Is there a gap in a qubit chain with the moves 001 ↔ 010 and 011 ↔ 101?

Each site of an infinite chain has the states |0⟩, |1⟩, and H = Σhᵢ, where hᵢ acts on 3 consecutive sites as P₁ + P₂ + P₃, with orthogonal projectors on
P₁: |001⟩ − 3|010⟩
P₂: 3|011⟩ + |101⟩
P₃: |100⟩
Bound Δ, the infimum of the positive spectrum over all finite defects and domain walls between zero-energy states.

All bounds are rounded outwards (lower ones down, upper ones up). The percentage after “at least” comes from the printed bounds, and is rounded down.

The moves conserve the count N(1). Up to period 3, the repeating patterns on which no term acts are 0 and 1.

Upper bounds. H maps a finite defect in such patterns only to other shapes and positions of it, and any positive level among these is at least Δ (z is the Bloch phase per step, tried at ±1). A search of hundreds of defects for low levels gave these examples:
- …000 1 000… only hops, in steps of 1. On it 10H = 20 − 3z − 3z⁻¹. At z = 1 this is 7/5.
- …000 111… cannot move. On it H = 1.
- …111 0 111… only hops, in steps of 1. On it 10H = 10 + 3z + 3z⁻¹. At z = −1 this is 2/5.

On 4 sites, h₁+h₂ splits the strings on which it acts into connected classes:
0001 0010 0100: [[1,−3,0], [−3,10,−3], [0,−3,19]]/10, characteristic polynomial (x − 1)(100x² − 200x + 1), eigenvalues (10 − 3√11)/10, 1, (10 + 3√11)/10
0011 0101: [[1,0], [0,1]], eigenvalues 1 (×2)
0110 1001 1010: [[9,0,3], [0,11,−3], [3,−3,10]]/10, characteristic polynomial (x − 1)(100x² − 200x + 81), eigenvalues (10 − √19)/10, 1, (10 + √19)/10
0111 1011 1101: [[9,3,0], [3,10,3], [0,3,1]]/10, eigenvalues 0, 7/10, 13/10
1000 (and 1 more with this spectrum): 1

On 5 sites, h₁+h₂+h₃ has these classes:
00001 00010 00100 01000: [[1,−3,0,0], [−3,10,−3,0], [0,−3,20,−3], [0,0,−3,19]]/10, characteristic polynomial (x − 1)(50x³ − 200x² + 196x − 1), eigenvalues 0.00513, 1, 1.70, 2.30
00011 00101 00110 01001 01010: [[10,0,0,0,0], [0,11,0,−3,0], [0,0,10,0,0], [0,−3,0,20,−3], [0,0,0,−3,19]]/10, eigenvalues 1 (×3), 17/10, 23/10
00111 01011 01101 10011 10101: [[10,0,0,0,0], [0,19,3,0,0], [0,3,10,0,3], [0,0,0,20,0], [0,0,3,0,11]]/10, eigenvalues 7/10, 1, 13/10, 2 (×2)
01100 10001 10010 10100: [[19,0,0,3], [0,11,−3,0], [0,−3,20,−3], [3,0,−3,20]]/10, characteristic polynomial (x − 1)(x − 2)(50x² − 200x + 191), eigenvalues 1, (20 − 3√2)/10, 2, (20 + 3√2)/10
01110 10110 11001 11010: [[9,3,0,0], [3,10,0,3], [0,0,11,−3], [0,3,−3,10]]/10, characteristic polynomial 1000x⁴ − 4000x³ + 5720x² − 3440x + 729, eigenvalues 0.507, 0.808, 1.19, 1.49
01111 10111 11011 11101: [[9,3,0,0], [3,10,3,0], [0,3,10,3], [0,0,3,1]]/10, characteristic polynomial x(x − 1)(50x² − 100x + 41), eigenvalues 0, (10 − 3√2)/10, 1, (10 + 3√2)/10
10000 (and 2 more with this spectrum): 1

Lower bounds. Let εₘ be the least nonzero level of m consecutive terms with open ends. Terms more than 2 apart commute, so their products are ≥ 0, and ‖h‖ ≤ 1. Squaring the block and adding its translates, as Knabe did, then gives Δ ≥ (mεₘ − 2²)/(m − 2), which no length below makes positive. A semidefinite program also finds a γ for which H² − γH splits into positive m-term pieces and positive distant products, so Δ ≥ γ.
m | largest matrix | εₘ ≥ | in the class of | unknowns in the program | γ | seconds
3 | 5 | 0.00512 | 00001 | 20 | 0.399999 | 0.03
4 | 9 | 0.00513 | 000001 | – | not run | <0.01
5 | 14 | 0.00513 | 0000001 | – | not run | 0.01
6 | 28 | 0.00513 | 00000001 | – | not run | 0.02
7 | 48 | 0.00513 | 000000001 | – | not run | 0.03
8 | 90 | 0.00513 | 0000000001 | – | not run | 0.05
9 | 165 | 0.00513 | 00000000001 | – | not run | 0.1

A short certificate, checked exactly, is M = (230/309){h₁,h₂} + (79/309){h₂,h₃} + {h₁,h₃} + ΣᵢΣ_P aᵢ(P) Pᵢ ≥ 0, where h = ΣP:
projector | a₁, a₂, a₃ | 1 − Σa
P₁ | −1/2, 2/3, 13/30 | 2/5
P₂ | 23/103, 3/10, 79/1030 | 2/5
P₃ | 1/4, 1/4, 1/10 | 2/5
The anticommutators have total weight 1 at each distance up to 2, as in H², and farther terms commute and have products ≥ 0. So the translates of M add up to at most H² − (2/5)H, and Δ ≥ 2/5. On each class of connected states on which a term acts, M is
00001 00010 00100 01000: eigenvalues 0.000159, 0.383, 0.783, 1.96
00011 00101 00110 01001 01010: eigenvalues 0.0772, 0.209, 0.568, 0.925, …
00111 01011 01101 10011 10101: [[2266,402,−690,0,0], [402,13545,5878,0,927], [−690,5878,4003,237,3378], [0,0,237,24046,−954], [0,927,3378,−954,8075]]/10300, eigenvalues 0.000573, 0.243, 0.812, 1.65, …
01100 10001 10010 10100: eigenvalues 0.243, 0.826, 2.47, 3.28
01110 10110 11001 11010: [[2070,2760,0,690], [2760,4391,−237,1868], [0,−237,3548,−2208], [690,1868,−2208,4800]]/10300, eigenvalues 0.0173, 0.161, 0.473, 0.787
01111 10111 11011 11101: [[2070,2760,690,0], [2760,4391,1868,237], [690,1868,1494,316], [0,237,316,79]]/10300, eigenvalues 0 (×2), 0.107, 0.673
10000 (and 1 more with this spectrum): 1/4
11100: 1/10

The certificate meets the last defect's level, so Δ = 2/5 exactly. The level ε₉ ≤ 0.00514, with ≈0, ≈0, ≈0, ≈0, ≈0, ≈0, 1, 52, 47% of its energy on successive terms, lies at least 98% below Δ: the ends put it inside the bulk gap.